Effective mass along ∇z from the ground state's density, in a tetragonal lattice with space group P4₂/nmc

In the infinite continuum, H = −∇² + (∇²√ρ)/√ρ has ground state √ρ, where

ρ = 1 − 0.3 C₁ + 0.3 C₂
C₁ = sin x sin z − sin y sin z
C₂ = sin x sin 2z + sin y sin 2z

The coordinates are the phases of the reciprocal basis vectors, in which ∇² = ∂x² + ∂y² + 1.5∂z². For small k along ∇z the lowest band is φ|k|². Bound φ = m/m*, which is also a mean-field condensate's superfluid fraction at this density.

Bounds are rounded outwards (lower ones down, upper ones up). Percentages come from the printed numbers.

For periodic u, the state √ρ exp(iκ(z + u)) has energy κ²J, where J = ⟨ρ|∇(z + u)|²⟩ is a mean over the cell. The best u is exact to order κ², so φ = min J/1.5. Subdividing the cell proves 0.39 ≤ ρ ≤ 1.61, so φ ≥ 0.39. By Cauchy–Schwarz, any conserved current also gives a lower bound. A uniform one gives φ ≥ 1/⟨1/ρ⟩ ≥ 0.89, and straight streamlines (Leggett) the mean of each line's harmonic mean, φ ≥ 0.90. At fixed z, ρ averages to 1, so no u(z) improves on φ ≤ 1.

Any u has a residual r = ∇·ρ∇(z + u), and correcting it would lower J by exactly ⟨r (−∇·ρ∇)⁻¹ r⟩. Replacing ρ there by its extremes puts the minimum between J − R/0.39 and J − R/1.61, where R = ⟨r (−∇²)⁻¹ r⟩. These ten waves are needed, with −∇²f = tf:

wave | t | mean square
f₁ = sin x cos z − sin y cos z | 2.5 | 1/2
f₂ = sin x cos 2z + sin y cos 2z | 7 | 1/2
f₃ = cos 2x sin z − cos 2y sin z | 5.5 | 1/2
f₄ = sin 2z | 6 | 1/2
f₅ = sin x sin y sin 2z | 8 | 1/8
f₆ = cos 2x sin 2z + cos 2y sin 2z | 10 | 1/2
f₇ = cos 2x sin 3z − cos 2y sin 3z | 17.5 | 1/2
f₈ = sin 4z | 24 | 1/2
f₉ = sin x sin y sin 4z | 26 | 1/8
f₁₀ = cos 2x sin 4z + cos 2y sin 4z | 28 | 1/2

∇z·∇C₁ = 1.5 f₁ and ∇z·∇C₂ = 3 f₂. So u = 0 has r = −0.45 f₁ + 0.9 f₂ and R = 0.45²×(1/2)/2.5 + 0.9²×(1/2)/7 ≈ 0.09836, giving 0.831 ≤ φ ≤ 0.960, which gains nothing from below. Next vary u in f₁ and f₂.

−∇·(C₁∇f₁) = (3/2) f₄ − 4 f₅ − (5/4) f₆
−∇·(C₂∇f₁) = −(1/8) f₃ − (13/8) f₇
−∇·(C₁∇f₂) = (5/4) f₃ − (11/4) f₇
−∇·(C₂∇f₂) = 6 f₈ + 13 f₉ − (7/2) f₁₀

With coefficients c₁ and c₂, J = 1.5 + 0.45 c₁ − 0.9 c₂ + 1.25 c₁² + 3.5 c₂². Near its minimum, u = −0.18 f₁ + 0.13 f₂ has J ≈ 1.40165 and
r = −0.01 f₂ + 0.042 f₃ − 0.081 f₄ + 0.216 f₅ + 0.0675 f₆ − 0.195 f₇ − 0.234 f₈ − 0.507 f₉ + 0.1365 f₁₀.
Then R ≈ 0.00547 (its largest parts being 23% from f₉, 21% from f₈ and 20% from f₇), so 0.9250 ≤ φ ≤ 0.9322. The best u has the symmetry of ∇z·∇ρ, and all such waves up to a cutoff give:

symmetrized waves in u | J/1.5 ≤ | φ ≥ | φ ≤ | width/(1 − φ) | time
7 with t ≤ 7 | 0.9340 | 0.9258 | 0.9320 | 8.9% | 2 ms
17 with t ≤ 14.5 | 0.9333 | 0.9267 | 0.9317 | 7.2% | 1 ms
40 with t ≤ 26.5 | 0.93073 | 0.92978 | 0.93051 | 1.0% | 2 ms
88 with t ≤ 49 | 0.93045 | 0.93010 | 0.93037 | 0.39% | 3 ms
195 with t ≤ 86 | 0.930301 | 0.930273 | 0.930295 | 0.032% | 7 ms
430 with t ≤ 148 | 0.9302890 | 0.9302865 | 0.9302884 | 0.0027% | 19 ms

So 1.0749354 ≤ m*/m ≤ 1.0749377. Second order in ρ − 1 gives 1 − 0.09836/1.5, which is provably too high, by about 5.9% of 1 − φ. Along ∇x, φ lies in [0.9872, 0.9873], so that direction is lighter.

Changing the modulation gives:

ρ | second order | certified φ
1 − 0.15 C₁ + 0.15 C₂ | 0.9836 | [0.9833, 0.9834]
1 + 0.3 C₂ | 0.9614 | [0.9594, 0.9595]
1 − 0.3 C₁ | 0.9730 | [0.9718, 0.9719]